Casimir bounds for Cr₈ as an 8-site fragment of the face-centred cubic lattice

All 8 sites are Cr³⁺ (s = 3/2). H = Σ J Sᵢ·Sⱼ over 14 bonds (model values, cm⁻¹):
J = 12 on 1–3, 1–6, 1–7, 2–4, 4–6, 4–7, 5–6, 7–8
J = 6 on 1–4, 1–5, 2–6, 3–7, 4–8, 6–7
Bound E₀, the lowest of its 65,536 energies, by splitting H into solvable pieces.

Bounds are rounded outwards (lower ones down, upper ones up). Gaps, the slack and its shares come from the printed numbers.

If H is a sum of pieces, E₀ is at least the sum of their lowest eigenvalues. S(A) sums the spins on the sites A, so S(A)² = Σ s(s+1) + 2Σ Sᵢ·Sⱼ. Two such spins of sizes a and b, coupled to c (written a ⊗ b → c), have S(A)·S(B) = [c(c+1) − a(a+1) − b(b+1)]/2. Images are under the 4 symmetries generated by (1 4)(2 3)(5 8)(6 7) and (1 7 4 6)(2 5 3 8).

Minimizing each bond, E₀ ≥ −8×12×(3/2)×(3/2 + 1) − 6×6×(3/2)×(3/2 + 1) = −495. That would need S₁·S(3…7) = −5×3.75 = −18.75, below its minimum −12.75.

A star is a site with some of its neighbours. A linear program shares the couplings among stars:
  3 S₁·S(3…7) ≥ −3×(3/2)×(15/2 + 1) = −38.25; likewise S₄·S(1,2,6,7,8), S₆·S(1,2,4,5,7) and S₇·S(1,3,4,6,8)
  3 S₁·S(3,5,6,7) ≥ −3×(3/2)×(6 + 1) = −31.5; likewise S₄·S(2,6,7,8), S₆·S(1,2,4,5) and S₇·S(1,3,4,8)
  6 S₁·S₃ ≥ −6×(3/2)×(3/2 + 1) = −22.5; likewise S₂·S₄, S₅·S₆ and S₇·S₈
Pairs in several pieces get their full J: 6 + 2×3 = 12 on 1–3; 2×3 = 6 on 1–4, 1–5; 4×3 = 12 on 1–6 (and pairs equivalent by symmetry). So E₀ ≥ −4×38.25 − 4×31.5 − 4×22.5 = −369. No weights do better: ⟨Sᵢ·Sⱼ⟩ = −3.75 on 1–3, 2–4, 5–6, 7–8; −2.25 on 1–4, 1–5, 1–6, 1–7, 2–6, 3–7, 4–6, 4–7, 4–8, 6–7 obeys all such inequalities at this energy. But it makes S(1,4,6,7)² = 15 + 2×(−6×2.25) = −12, below its minimum 0.

Adding triangles and tetrahedra:
  3 S(1,4,6,7)² ≥ 0
  3 S(1,3,7)² ≥ 3×(1/2)×(3/2) = 2.25; likewise S(1,5,6)², S(2,4,6)² and S(4,7,8)²
  6 S₁·S₃ ≥ −6×(3/2)×(3/2 + 1) = −22.5; likewise S₂·S₄, S₅·S₆ and S₇·S₈
Pairs in several pieces get their full J: 2×6 = 12 on 1–3, 1–6 (and pairs equivalent by symmetry). Subtract the squares' s(s+1) terms, 48×3.75 = 180. So E₀ ≥ 4×2.25 − 4×22.5 − 180 = −261. Bicliques such as S(1,6)·S(4,5,7) gain nothing.

S(A)², S(B)² and S(A)·S(B) commute, so mixed pieces are solvable too, bonded or not:
  1.3 S(1,6)·S(3,4,5,7) + 1.475 S(1,6)² + 0.225 S(3,4,5,7)² is least at 3 ⊗ 6 → 3: 1.3×(−21) + 1.475×12 + 0.225×42 = −0.15 [4 images]
  1.3 S₁·S(3,5,6,7) + 0.25 S(3,5,6,7)² is least at 3/2 ⊗ 3 → 3/2: 1.3×(−6) + 0.25×12 = −4.8 [4 images]
  −0.1 S(1,3)·S(4,8) + 0.15 S(1,3)² is least at 1 ⊗ 3 → 4: −0.1×3 + 0.15×2 = 0 [4 images]
  2.45 S₁·S(5,6) + 3.05 S(5,6)² is least at 3/2 ⊗ 1 → 1/2: 2.45×(−2.5) + 3.05×2 = −0.025 [4 images]
  −1.3 S₂·S(1,7) + 0.475 S(1,7)² is least at 3/2 ⊗ 2 → 7/2: −1.3×3 + 0.475×6 = −1.05 [4 images]
  −0.85 S₂·S(7,8) + 0.6 S(7,8)² is least at 3/2 ⊗ 1 → 5/2: −0.85×1.5 + 0.6×2 = −0.075 [4 images]
Pairs in several pieces get their full J: 0.5 + 2×0.45 − 0.1 − 1.3 = 0 on 1–2; 6.1 + 3×1.3 + 1.2 + 0.5 + 0.3 = 12 on 1–3; 4×1.3 + 2×0.5 − 2×0.1 = 6 on 1–4; 2.45 + 2×1.3 + 0.5 + 0.45 = 6 on 1–5; 2.95 + 2.45 + 4×1.3 + 0.95 + 0.45 = 12 on 1–6; 1.3 + 0.5 + 0.45 − 0.1 − 0.85 − 1.3 = 0 on 1–8; 0.5 + 0.45 − 0.1 − 0.85 = 0 on 2–5 (and pairs equivalent by symmetry). Subtract the squares' s(s+1) terms, 53.6×3.75 = 201. So E₀ ≥ −4×0.15 − 4×4.8 − 4×0.025 − 4×1.05 − 4×0.075 − 201 = −225.4.

Any state's mean energy bounds E₀ from above. A collinear state with 3, 4, 5, 7 down frustrates 1–6, 2–6, 3–7, 4–7 and gives −6×27 − 4×13.5 + 2×13.5 + 2×27 = −135. In a coupled state Sᵢ acts as gᵢS(A) (projection theorem), with g = 1 at first. Joining A to B adds the energy K times the product S(A)·S(B), where K = Σ J gᵢgⱼ over the bonds between them:
  Align S(1,5) to 3: g = 1/2, inner bonds 6×2.25 = 13.5.
  Align S(2,7) to 3: g = 1/2.
  Align S(3,6) to 3: g = 1/2.
  Align S(4,8) to 3: g = 1/2, inner bonds 6×2.25 = 13.5.
  S(1,5) with S(3,6), 3 ⊗ 3 → 0: product (0 − 12 − 12)/2 = −12, K = 3×12×(1/2)×(1/2) = 9, energy −108.
  S(2,7) with S(4,8), 3 ⊗ 3 → 0: product (0 − 12 − 12)/2 = −12, K = 3×12×(1/2)×(1/2) = 9, energy −108.
So E₀ ≤ 2×13.5 − 2×108 = −189, with S = 0.

method | certified E₀ | relative gap to −204.06
14 bonds | ≥ −495.00 | 143%
+ 108 stars | ≥ −369.00 | 81%
+ 9 triangles and tetrahedra | ≥ −261.00 | 28%
+ 15 bicliques | ≥ −261.00 | 28%
24 pieces as above | ≥ −225.40 | 10%
best mixed pieces found (<0.1 s) | ≥ −224.75 | 10%
SDP, ⟨O†O⟩ ≥ 0 for O linear in the spins (8 moments, <0.1 s) | ≥ −247.51 | 21%
SDP, O quadratic (116 moments, <0.1 s) | ≥ −209.79 | 2.8%
collinear | ≤ −135.00 | 34%
coupled | ≤ −189.00 | 7.4%
matrix-product state (44 multiplets kept, S = 0, 0.4 s) | ≤ −204.06 | 0

Uncertified ⟨Sᵢ·Sⱼ⟩, averaged over images, in the matrix-product state (coupled state in brackets): −3.29 (−3.00) on 1–3, −1.23 (0.00) on 1–4, −0.02 (1.13) on 1–5, −0.64 (−1.50) on 1–6. The last split's slack, −204.06 + 225.4 = 21.34, divides among its pieces by how far their means in that state (from unrounded correlations) exceed their minima:
piece | mean | minimum | share with images
1.3 S(1,6)·S(3,4,5,7) + 1.475 S(1,6)² + 0.225 S(3,4,5,7)² | 1.25 | −0.15 | 26%
−1.3 S₂·S(1,7) + 0.475 S(1,7)² | 0.26 | −1.05 | 25%
2.45 S₁·S(5,6) + 3.05 S(5,6)² | 1.16 | −0.025 | 22%
1.3 S₁·S(3,5,6,7) + 0.25 S(3,5,6,7)² | −3.74 | −4.8 | 20%
−0.85 S₂·S(7,8) + 0.6 S(7,8)² | 0.19 | −0.075 | 5%
−0.1 S(1,3)·S(4,8) + 0.15 S(1,3)² | 0.11 | 0 | 2%